Temple and Lehmann bounds for the Gaussian-screened Coulomb potential in the s wave

In the continuum in three dimensions, H = −½∇² + V(r) in atomic units, with V(r) = −e^(−0.001r²)/r. Bound the lowest level E with ℓ = 0, using N-term polynomials in r times r e^(−r) or in r² times r e^(−0.3r²) as reduced radial functions. Errors are relative to the binding energy.

Bounds are rounded outwards (lower ones down, upper ones up). Errors and the gap come from the printed numbers; errors marked "under" are worst cases, rounded up.

Temple's bound, E ≥ ⟨H⟩ − σ²/(ρ − ⟨H⟩) with σ² = ⟨H²⟩ − ⟨H⟩², follows from (H − E)(H − ρ) ≥ 0. It needs a ρ above ⟨H⟩ and no higher than the rest of this sector's spectrum. Interval arithmetic shows V ≥ −1/r. That Coulomb potential, a constant plus ½[−b/r] with b = 2, adds ½[−b²/(2n + 2)²] to that constant for n nodes. It therefore has its second level at ½[−(2/4)²] ≈ −0.1250, so take ρ = −0.125. For reference, node counting gives −0.498505203 < E < −0.498505202. The tables give the N-term Ritz upper bound, that state's variance and Temple bound, and Lehmann's lower bound. Brackets give errors from the middle of the node count's interval.

For u = r e^(−r), Hu/u = 1/r − 0.5 − e^(−0.001r²)/r. ⟨1/r⟩ = 1 and ⟨e^(−0.001r²)/r⟩ ≈ 0.9985037369, so ⟨H⟩ ≈ −0.4985037369. The square is 1/r² − 1/r + 0.25 − 2e^(−0.001r²)/r² + e^(−0.001r²)/r + e^(−0.002r²)/r², so ⟨H²⟩ ≈ 2.0000000000 − 1.0000000000 + 0.2500000000 − 3.9980029925 + 0.9985037369 + 1.9980059702 ≈ 0.2485067146 and σ² ≈ 7.389×10⁻⁷. Temple subtracts (7.389×10⁻⁷)/0.3735 ≈ 1.978×10⁻⁶.
With u normalized and ru added, the matrices of 1, H and H² are S ≈ [[1, 1.5], [1.5, 3]], H ≈ [[−0.498504, −0.747011], [−0.747011, −0.992539]] and G ≈ [[0.248507, 0.372516], [0.372516, 1.24555]]. From the unrounded entries, Ritz's equation is λ² + 0.329355677λ − 0.0843216788 ≈ 0. Lehmann's bound, the best Temple bound in the span, is the root below ρ of det(G − ρH − λ(H − ρS)), here λ² − 2.68805469λ − 1.58851798 ≈ 0.
N | Ritz | its σ² | its Temple bound | Lehmann
1 | −0.498503736 (0.00029%) | 7.389×10⁻⁷ | −0.49850572 (0.00010%) | −0.49850572 (0.00010%)
2 | −0.49850484 (0.000073%) | 1.47×10⁻⁶ | −0.4985088 (0.00072%) | −0.49850556 (0.000072%)
3 | −0.49850520269 (under 2×10⁻⁷%) | 2.30×10⁻¹⁰ | −0.4985052034 (under 3×10⁻⁷%) | −0.4985052028 (under 2×10⁻⁷%)
At N = 3, the Ritz state's innermost 1% of probability carries 71% of σ², and its outermost 1% carries 8%.

For u = r e^(−0.3r²), Hu/u = 0.9 − 0.18r² − e^(−0.001r²)/r. ⟨r²⟩ = 5/2 = 2.5 and ⟨e^(−0.001r²)/r⟩ = 240√15/(601√π) ≈ 0.872584, so ⟨H⟩ ≈ −0.422584. The square is 0.81 − 0.324r² + 0.0324r⁴ − 1.8e^(−0.001r²)/r + 0.36r e^(−0.001r²) + e^(−0.002r²)/r², so ⟨H²⟩ ≈ 0.81000 − 0.81000 + 0.33750 − 1.57065 + 0.52268 + 1.19800 ≈ 0.48753 and σ² ≈ 0.3090. Temple subtracts 0.3090/0.2976 ≈ 1.038.
Adding r²u gives S ≈ [[1, 2.5], [2.5, 10.4167]], H ≈ [[−0.422584, −1.07689], [−1.07689, −1.39407]] and G ≈ [[0.487533, 0.715227], [0.715227, 3.09599]]. From the unrounded entries, Ritz's equation is λ² + 0.0987734λ − 0.136938 ≈ 0. Lehmann's is λ² − 0.0391786λ − 1.67529 ≈ 0.
N | Ritz | its σ² | its Temple bound | Lehmann
1 | −0.42258 (15%) | 0.3090 | −1.461 (193%) | −1.461 (193%)
2 | −0.4227 (15%) | 0.302 | −1.438 (188%) | −1.275 (156%)
3 | −0.4666 (6.4%) | 0.284 | −1.298 (160%) | −0.990 (99%)
4 | −0.468 (6.1%) | 0.294 | −1.326 (166%) | −0.942 (89%)
6 | −0.480 (3.7%) | 0.2913 | −1.301 (161%) | −0.816 (64%)
8 | −0.4857 (2.6%) | 0.2857 | −1.278 (156%) | −0.740 (48%)
At N = 8 (60 ms), the Ritz state's innermost 1% of probability carries 82% of σ², and its outermost 1% carries 1%.

With ρ = −0.125, the tables give at best −0.4985052028 ≤ E ≤ −0.49850520269, a gap of 2.2×10⁻⁸%.